Ground-state bootstrap of a triangle of quartic oscillators

On the whole of ℝ³, with ħ = 1, H = ½(p_x² + p_y² + p_z²) + V and
  V = (x⁴ + y⁴ + z⁴) + 0.25(x − y)⁴ + 3[(x − z)² + (y − z)²] + 0.5(x + y + z).
Bound the ground energy E₀ on both sides.

Bounds, including derived ones, are rounded outwards (lower ones down, upper ones up). Widths and growth factors come from the printed numbers, and keep two significant digits.

Expanded, V = 1.25x⁴ − x³y + 1.5x²y² − xy³ + 1.25y⁴ + z⁴ + 3x² − 6xz + 3y² − 6yz + 6z² + 0.5x + 0.5y + 0.5z. The ground state is invariant under (x, y) → (y, x). The partial derivatives of V are
  V_x = 5x³ − 3x²y + 3xy² − y³ + 6x − 6z + 0.5
  V_y = −x³ + 3x²y − 3xy² + 5y³ + 6y − 6z + 0.5
  V_z = 4z³ − 6x − 6y + 12z + 0.5
Stationarity, ⟨[H, O]⟩ = 0, gives
  O = xp_x: ⟨p_x²⟩ = 5⟨x⁴⟩ − 3⟨x³y⟩ + 3⟨x²y²⟩ − ⟨xy³⟩ + 6⟨x²⟩ − 6⟨xz⟩ + 0.5⟨x⟩
  O = zp_z: ⟨p_z²⟩ = 4⟨z⁴⟩ − 6⟨xz⟩ − 6⟨yz⟩ + 12⟨z²⟩ + 0.5⟨z⟩
  O = p_x: 5⟨x³⟩ − 3⟨x²y⟩ + 3⟨xy²⟩ − ⟨y³⟩ + 6⟨x⟩ − 6⟨z⟩ + 0.5 = 0
  O = p_z: 4⟨z³⟩ − 6⟨x⟩ − 6⟨y⟩ + 12⟨z⟩ + 0.5 = 0
  O = xp_z − zp_x: −5⟨x³z⟩ + 3⟨x²yz⟩ − 3⟨xy²z⟩ + 4⟨xz³⟩ + ⟨y³z⟩ − 6⟨x²⟩ − 6⟨xy⟩ + 6⟨xz⟩ + 6⟨z²⟩ + 0.5⟨x⟩ − 0.5⟨z⟩ = 0
So E₀ = ⟨ε⟩, with ε = 3.75x⁴ − 3x³y + 4.5x²y² − 3xy³ + 3.75y⁴ + 3z⁴ + 6x² − 12xz + 6y² − 12yz + 12z² + 0.75x + 0.75y + 0.75z.

Every state has ⟨O†O⟩ ≥ 0, and the ground state also has ⟨O†[H, O]⟩ ≥ 0, as O cannot lower its energy. For O = ∂_x + W, with a polynomial W, these are ⟨P⟩ ≥ 0 and ⟨N⟩ ≥ 0, where
  P = xV_x + W² − W_x, N = ½V_xx − 2WV_x + 0.5|∇W|², and likewise in the other variables.

From below:
  O = ∂_x + 0.35 + 2.5x − 0.35y − 1.1z − 0.37x² + 0.16xy − 0.22y² − 0.14z²: P₁ = 5.1369x⁴ − 3.1184x³y + 3.1884x²y² + 0.1036x²z² − 1.0704xy³ − 0.0448xyz² + 0.0484y⁴ + 0.0616y²z² + 0.0196z⁴ − 1.85x³ + 1.059x²y + 0.814x²z − 1.212xy² − 0.352xyz − 0.7xz² + 0.154y³ + 0.484y²z + 0.098yz² + 0.308z³ + 11.991x² − 1.638xy − 11.5xz − 0.0315y² + 0.77yz + 1.112z² + 2.99x − 0.405y − 0.77z − 2.3775
  O = ∂_y + 0.35 − 0.35x + 2.5y − 1.1z − 0.22x² + 0.16xy − 0.37y² − 0.14z²: P₂ = 0.0484x⁴ − 1.0704x³y + 3.1884x²y² + 0.0616x²z² − 3.1184xy³ − 0.0448xyz² + 5.1369y⁴ + 0.1036y²z² + 0.0196z⁴ + 0.154x³ − 1.212x²y + 0.484x²z + 1.059xy² − 0.352xyz + 0.098xz² − 1.85y³ + 0.814y²z − 0.7yz² + 0.308z³ − 0.0315x² − 1.638xy + 0.77xz + 11.991y² − 11.5yz + 1.112z² − 0.405x + 2.99y − 0.77z − 2.3775
  O = ∂_z + 0.34 − 1.1x − 1.1y + 3.2z − 0.19x² + 0.1xy − 0.19y² − 0.3z²: P₃ = 0.0361x⁴ − 0.038x³y + 0.0822x²y² + 0.114x²z² − 0.038xy³ − 0.06xyz² + 0.0361y⁴ + 0.114y²z² + 4.09z⁴ + 0.418x³ + 0.198x²y − 1.216x²z + 0.198xy² + 0.64xyz + 0.66xz² + 0.418y³ − 1.216y²z + 0.66yz² − 1.92z³ + 1.0808x² + 2.488xy − 13.04xz + 1.0808y² − 13.04yz + 22.036z² − 0.748x − 0.748y + 3.276z − 3.0844
  ε − 0.5P₁ − 0.5P₂ − 0.5P₃ = 1.1393x⁴ − 0.8866x³y + 1.2705x²y² − 0.1396x²z² − 0.8866xy³ + 0.0748xyz² + 1.1393y⁴ − 0.1396y²z² + 0.9354z⁴ + 0.639x³ − 0.0225x²y − 0.041x²z − 0.0225xy² + 0.032xyz − 0.029xz² + 0.639y³ − 0.041y²z − 0.029yz² + 0.652z³ − 0.52015x² + 0.394xy − 0.115xz − 0.52015y² − 0.115yz − 0.13z² − 0.1685x − 0.1685y − 0.118z + 3.9197
This equals 3.73 + vᵀGv, where the positive pivots of G's Gaussian elimination show that it is a sum of squares:
  v = (z², y², xy, x², z, y, x, 1), G = [0.9354, −0.0698, 0.0374, −0.0698, 0.326, −0.0145, −0.0145, −0.185; −0.0698, 1.1393, −0.4433, 0.488, −0.0205, 0.3195, 0.087, −0.327; 0.0374, −0.4433, 0.2945, −0.4433, 0.016, −0.09825, −0.0978, 0.172; −0.0698, 0.488, −0.4433, 1.1393, −0.0205, 0.08655, 0.3195, −0.327; 0.326, −0.0205, 0.016, −0.0205, 0.24, −0.0575, −0.0575, −0.059; −0.0145, 0.3195, −0.09825, 0.08655, −0.0575, 0.13385, 0.025, −0.08425; −0.0145, 0.087, −0.0978, 0.3195, −0.0575, 0.025, 0.13385, −0.08425; −0.185, −0.327, 0.172, −0.327, −0.059, −0.08425, −0.08425, 0.1897], pivots ≈ 0.94, 1.1, 0.12, 0.40, 0.13, 0.015, 0.0068, 0.0040
Hence E₀ ≥ 3.73.

From above:
  O = ∂_x + 3.5x + 0.1y − 0.1z: N₄ = −35x⁴ + 20x³y + x³z − 20.4x²y² − 0.6x²yz + 6.4xy³ + 0.6xy²z + 0.2y⁴ − 0.2y³z − 34.5x² − 4.2xy + 43.2xz + 1.5y² + 1.2yz − 1.2z² − 3.5x − 0.1y + 0.1z + 9.135
  O = ∂_y + 0.1x + 3.5y − 0.1z: N₅ = 0.2x⁴ + 6.4x³y − 0.2x³z − 20.4x²y² + 0.6x²yz + 20xy³ − 0.6xy²z − 35y⁴ + y³z + 1.5x² − 4.2xy + 1.2xz − 34.5y² + 43.2yz − 1.2z² − 0.1x − 3.5y + 0.1z + 9.135
  O = ∂_z − 0.1x − 0.1y + 4.1z: N₆ = 0.8xz³ + 0.8yz³ − 32.8z⁴ − 1.2x² − 2.4xy + 51.6xz − 1.2y² + 51.6yz − 92.4z² + 0.1x + 0.1y − 4.1z + 14.415
  −ε − 0.15N₄ − 0.15N₅ − 0.13N₆ + 0.14V_x + 0.14V_y + 0.14V_z = 1.47x⁴ − 0.96x³y − 0.12x³z + 1.62x²y² − 0.96xy³ − 0.104xz³ + 1.47y⁴ − 0.12y³z − 0.104yz³ + 1.264z⁴ + 0.56x³ + 0.56y³ + 0.56z³ − 0.894x² + 1.572xy − 1.368xz − 0.894y² − 1.368yz + 0.372z² − 0.223x − 0.223y − 0.247z − 4.40445
This is −5 plus a sum of squares, whose exact Gram matrix has size 10.
Hence E₀ ≤ 5.

Give weight 1 to x, y and z and weight 2 to each momentum. Both conditions, for all O up to a total weight, and stationarity, for products of two such O, form a semidefinite program in the moments. Its least and greatest ⟨H⟩ bound E₀, and its duals are checked exactly. The width between the bounds is relative to the zero-point energy, E₀ − min V ≈ 4.59.

constraints | free moments | lower | upper | width | seconds
⟨V⟩ with position moments only | 21 | −0.5626 | none | — | 0.02
weight 2, without ⟨O†[H, O]⟩ ≥ 0 | 18 | 3.76 | none | — | 0.04
weight 2 (13 operators) | 28 | 3.76 | 4.51 | 0.16 | 0.07
weight 3 (32 operators) | 78 | 4.0257 | 4.042 | 0.0036 | 0.4
weight 4 (71 operators) | 149 | 4.0275949 | 4.027693 | 2.1×10⁻⁵ | 5
weight 5 (140 operators) | 297 | 4.02760428 | 4.02760435 | 1.5×10⁻⁸ | 62

Trial states give E₀ ≤ 4.35 (Hartree product) and E₀ ≤ 4.02760430 (24 oscillator states a variable). The bootstrap's upper bound passes the first at weight 3.

With constraints left out at weight 3, each bound's distance from the opposite end of the best interval, [4.02760428, 4.02760430], grows by the factor in brackets:

restriction | lower | upper
no O above weight 2 mixes variables | 4.011 (×8.7) | 4.063 (×2.5)
no O above weight 2 mixes three variables | 4.0256 (×1.1) | 4.043 (×1.1)
⟨O†[H, O]⟩ ≥ 0 only to weight 2, stationarity kept | 3.76 (×140) | 4.51 (×34)
⟨O†O⟩ only to weight 2 | 3.76 (×140) | 4.50 (×33)
no O of weight 3 acts on z | 3.967 (×32) | 4.119 (×6.3)

The same constraints bound other means. The further columns are uncertified.

mean of | certified at weight 3 | a loose optimum at weight 2, without ⟨O†[H, O]⟩ ≥ 0 | Hartree product state
x | [−0.2182, −0.2119] | −0.17 | −0.25
z | [−0.2203, −0.2142] | −0.17 | −0.25
x² | [0.2427, 0.2468] | 0.27 | 0.22
z² | [0.2233, 0.2272] | 0.25 | 0.20
xy | [0.0886, 0.0929] | 0.099 | 0.061
yz | [0.1120, 0.1159] | 0.13 | 0.062
x⁴ | [0.1619, 0.1665] | 0.11 | 0.14
p_x² | [1.468, 1.480] | 1.30 | 1.54

The covariance of x and y is in [0.0409, 0.0480], so they are correlated. O = x − y + 0.05x² + 0.06xz − 0.05y² − 0.06yz − 0.08x³ + 0.04x²y − 0.04xy² + 0.08y³ has zero mean, ⟨O[H, O]⟩ ≤ 0.8317 and ⟨O²⟩ ≥ 0.2542, so E₁ − E₀ ≤ 3.272 (diagonalization gives 1.585). The variance of z is at least 0.174, so the dipole sum rule makes its polarizability at least 4 × 0.174² ≥ 0.121.